Free energy of a spin-1/2 Heisenberg cluster on a sawtooth ring of 4 triangles

Quantum spins a, b, c, d, e, f, g, h of size 1/2 have H = ΣJ S·S′ = a·b + a·h + b·c + c·d + d·e + e·f + f·g + g·h − (a·c + a·g + c·e + e·g). With ħ and Boltzmann's constant 1, bound F = −T ln Z at T = 1.

Bounds are rounded outwards (lower ones down, upper ones up), and the gaps between them come from the printed numbers.

There are 2⁸ = 256 states. With X = S(S + 1) = 3/4, the means mₙ of Hⁿ over them are m₁ = 0, m₂ = ΣJ²XX′/3 = (8×(3/4)² + 4×(3/4)²)/3 = 9/4 and, with four triangles, abc, agh, cde and efg, m₃ = (2/3)ΣΠ(JX) − ΣJ³XX′/6 = (2/3)(−4×27/64) − (9/4)/6 = −3/2. Exact integer traces give the next ones as 207/16, −405/16, 3957/32, −6153/16.

Adding angular momenta, b·(a + c) ≥ −1, −c·(a + e) ≥ −1/2, −g·(a + e) ≥ −1/2, h·(a + g) ≥ −1, d·(c + e) ≥ −1 and f·(e + g) ≥ −1, so H ≥ −5. Likewise b·(a + c) ≤ 1/2, −c·(a + e) ≤ 1, −g·(a + e) ≤ 1, h·(a + g) ≤ 1/2, d·(c + e) ≤ 1/2 and f·(e + g) ≤ 1/2, so H ≤ 4.

Z/256 is the mean over the spectrum of φ(x) = exp(−x), whose derivatives alternate in sign. A Gauss, Radau or Lobatto rule replaces the spectrum by a few weighted nodes with the same first K moments. It fixes none, one or both of those two ends as nodes, and the others are the roots of an orthogonal polynomial. By Hermite's remainder it overestimates Z if it has a node at −5, and otherwise underestimates it.
K = 2: Radau gives (9/109) φ(−5) + (100/109) φ(9/20) ≈ 12.254 + 0.585, so F ≥ −8.098.
   Radau gives (64/73) φ(−9/16) + (9/73) φ(4) ≈ 1.539 + 0.002, so F ≤ −5.977.
K = 3: Lobatto gives (197/4224) φ(−5) + 0.8857 φ(−3/71) + (233/3444) φ(4) ≈ 6.922 + 0.924 + 0.001, so F ≥ −7.606.
   Gauss, from the roots of 12x² + 8x − 27, gives 0.3915 φ((−2 − √85)/6) + 0.6085 φ((−2 + √85)/6) ≈ 2.540 + 0.183, so F ≤ −6.546.
K = 4: Radau, from the roots of 932x² − 112x − 1767, gives 0.01494 φ(−5) + 0.4869 φ(−1.318) + 0.4982 φ(1.438) ≈ 2.217 + 1.819 + 0.118, so F ≥ −6.970.
   Radau, from the roots of 788x² + 1112x − 1443, gives 0.29085 φ(−2.2317) + 0.6880 φ(0.8205) + 0.02114 φ(4) ≈ 2.7095 + 0.3029 + 0.0004, so F ≤ −6.648.
K = 5: Lobatto, from the roots of 50788x² + 24548x − 94995, gives 0.010357 φ(−5) + 0.40063 φ(−1.6305) + 0.5787 φ(1.147) + 0.01027 φ(4) ≈ 1.537 + 2.046 + 0.184 + 0.0002, so F ≥ −6.872.
   Gauss, from the roots of 440x³ + 852x² − 1962x − 1257, gives 0.10930 φ(−3.0823) + 0.5228 φ(−0.5473) + 0.3679 φ(1.693) ≈ 2.384 + 0.904 + 0.068, so F ≤ −6.755.
K = 6: Radau, from the roots of x³ + 0.886875x² − 4.33297x − 0.867069, gives 0.0045300 φ(−5) + 0.178441 φ(−2.48822) + 0.50277 φ(−0.1941) + 0.31426 φ(1.795) ≈ 0.6723 + 2.1484 + 0.6105 + 0.0522, so F ≥ −6.794.
   Radau, from the roots of x³ + 2.619x² − 3.496x − 4.107, gives 0.081206 φ(−3.301) + 0.48229 φ(−0.8253) + 0.43325 φ(1.507) + 0.0032555 φ(4) ≈ 2.204 + 1.101 + 0.096 + 6×10⁻⁵, so F ≤ −6.769.

Twenty traces took 0.03 s. Gaps are relative to −T ln 256 − F, which is 1.24 at the last row's midpoint, and K = 11 is skipped.
K | F ≥ | F ≤ | gap
6 | −6.794 | −6.769 | 2.0%
7 | −6.7858 | −6.7793 | 0.52%
8 | −6.7817 | −6.7804 | 0.10%
9 | −6.78122 | −6.78096 | 0.021%
10 | −6.781034 | −6.781002 | 0.0026%
12 | −6.78101837 | −6.78101775 | 5.0×10⁻⁵%
For the lower bound at K = 6, the bond-by-bond floor −7 gives −6.823, and the floor −4.49 from a certified diagonalization gives −6.788.

The susceptibility has χT = tr M²e^(−H/T)/Z, with M = ΣSᶻ. The same rules bound that trace, on the spectrum weighted by M², and it is divided by the opposite bound on Z. The mean of M² over all states is ΣX/3 = 2, that of M²H is (2/9)ΣJXX′ = 1/2, and higher powers of H give 7/2, 5/16, 221/16, −683/64. With K = 12:
T | F ≥ | F ≤ | χT ≥ | χT ≤
4 | −22.476 | −22.475 | 1.844 | 1.845
2 | −11.700 | −11.699 | 1.638 | 1.639
1 | −6.782 | −6.781 | 1.175 | 1.176
1/2 | −4.991 | −4.990 | 0.548 | 0.549
1/4 | −4.59 | −4.54 | 0.15 | 0.22